The magnetization curve of a spin-½ Heisenberg strip with three sites, one triangle and one pentagon per cell

Each cell n ∈ ℤ has spins aₙ, bₙ and cₙ of length ½ (ħ = 1), and

H = H₀ − h Sᶻ_total, with H₀ = Σₙ [aₙ·bₙ + bₙ·aₙ₊₁ + aₙ·cₙ + cₙ·aₙ₊₂ + bₙ·bₙ₊₁].

Bound M, the ground state's Sᶻ per cell, for h ≥ 0.

Bounds on energies, M and h are rounded outwards (lower ones down, upper ones up). Widths come from the printed bounds.

Let e(h) be the ground-state energy per cell. At h = 1.5, the translates of

K = a₃·b₃ + b₂·a₃ + a₃·c₃ + c₁·a₃ + b₂·b₃ − 1.5 aᶻ₃ − 0.75 bᶻ₂ − 0.75 bᶻ₃ − 0.75 cᶻ₁ − 0.75 cᶻ₃

add up to H. The cluster also holds a₂ and c₂, which this operator leaves free but the sectors count. The lowest sectors of K begin at −2.093 for total Sᶻ = −½ (35 states), −(9 + √73)/8 ≈ −2.1930005 for ½ (35), −(9 + √73)/8 ≈ −2.1930005 for 3/2 (21) and −(9 + √73)/8 ≈ −2.1930005 for 5/2 (7). So e(1.5) ≥ −2.19301.

Below, L ≤ e comes in the same way from clusters of up to ten spins, with the best added operator that cancels between translates. These are separate certificates, which are not printed, and L(1.5) = −1.992 improves on the bound from K. A matrix-product state with ⟨H₀⟩ ≤ ε and magnetization m (both rounded safely) gives e ≤ U = ε − hm, rounded up. Reversing all spins shows that M ≥ 0 for h > 0. A ground state at h is a trial state at h′, so (h′ − h)M ≤ U(h) − L(h′), and the best h′ on each side gives the last column. A cluster certificate proves M = 1.5 for h > 3.001.

h | ε | m | U | L | proved M
0 | −1.4041 | 0.03 | −1.4041 | −1.536 | within ±0.32
0.25 | −1.3961 | 0.1984 | −1.4457 | −1.554 | 0 to 0.40
0.5 | −1.3644 | 0.281 | −1.5049 | −1.593 | 0 to 0.48
0.75 | −1.223 | 0.5 | −1.598 | −1.644 | 0.08 to 0.53
1 | −1.223 | 0.5 | −1.723 | −1.74 | 0.31 to 0.54
1.25 | −1.223 | 0.5 | −1.848 | −1.863 | 0.43 to 0.58
1.5 | −1.223 | 0.5 | −1.973 | −1.992 | 0.46 to 0.69
1.75 | −1.0099 | 0.6314 | −2.1148 | −2.145 | 0.50 to 0.77
2 | −0.8561 | 0.7134 | −2.2829 | −2.314 | 0.58 to 0.87
2.25 | −0.665 | 0.8032 | −2.4722 | −2.499 | 0.65 to 0.98
2.5 | −0.3616 | 0.9305 | −2.6878 | −2.715 | 0.75 to 1.11
2.75 | 0.0715 | 1.0941 | −2.9372 | −2.964 | 0.88 to 1.26
3 | 1.25001 | 1.5 | −3.24999 | −3.25001 | 1.14 to 1.5
3.25 | 1.25 | 1.5 | −3.625 | −3.625 | 1.5

The trial states stay at m ≈ 1/2 (1/3 of saturation) from h = 0.75 to 1.5, but with U − L up to 0.046 there, M is held only loosely. The trial state at h = 0.75 has, averaged over n, ⟨aᶻₙ⟩ = −0.291, ⟨bᶻₙ⟩ = 0.379, ⟨cᶻₙ⟩ = 0.412, ⟨aₙ·bₙ⟩ = −0.370, ⟨bₙ·aₙ₊₁⟩ = −0.370, ⟨aₙ·cₙ⟩ = −0.336, ⟨cₙ·aₙ₊₂⟩ = −0.336 and ⟨bₙ·bₙ₊₁⟩ = 0.189.

At h = 1.25, the rows 1 and 1.5 give (−1.74 + 1.848)/0.25 ≤ M ≤ (−1.848 + 1.992)/0.25. That interval depends on the cluster (a run of sites in the order a₁, b₁, c₁, a₂, …) as follows.

best of up to three clusters of each length, by the sum of both L | L(1) | L(1.5) | M(1.25) | width, as a part of saturation | time
b₁…a₃ | −2.25001 | −2.284 | 0 to 1.5 | 100% | 0.2 s
a₁…a₃ | −1.958 | −2.105 | 0 to 1.03 | 69% | 0.3 s
a₁…b₃ | −1.807 | −2.028 | 0.16 to 0.72 | 37% | 0.6 s
a₁…c₃ | −1.757 | −2.007 | 0.36 to 0.64 | 19% | 2 s
first table (up to 10 spins) | −1.74 | −1.992 | 0.43 to 0.58 | 10% | 10 s

The rounded table can't prove an exactly flat plateau, but it limits how wide one can be. A state of magnetization M has ⟨H₀⟩ ≥ L + hM for every row of the first table. To be a ground state it must lie at or below every trial energy, which is possible only between the fields listed here for chosen values of M.

M | ⟨H₀⟩ ≥ | lowest h | highest h
0 | −1.536 | 0 | (−1.3644 + 1.536)/0.281 ≤ 0.62
1/2 | −1.238 | (−1.238 + 1.3644)/(0.5 − 0.281) ≥ 0.57 | (−1.0099 + 1.238)/(0.6314 − 0.5) ≤ 1.74
1 | −0.214 | (−0.214 + 0.665)/(1 − 0.8032) ≥ 2.29 | (1.25 + 0.214)/(1.5 − 1) ≤ 2.93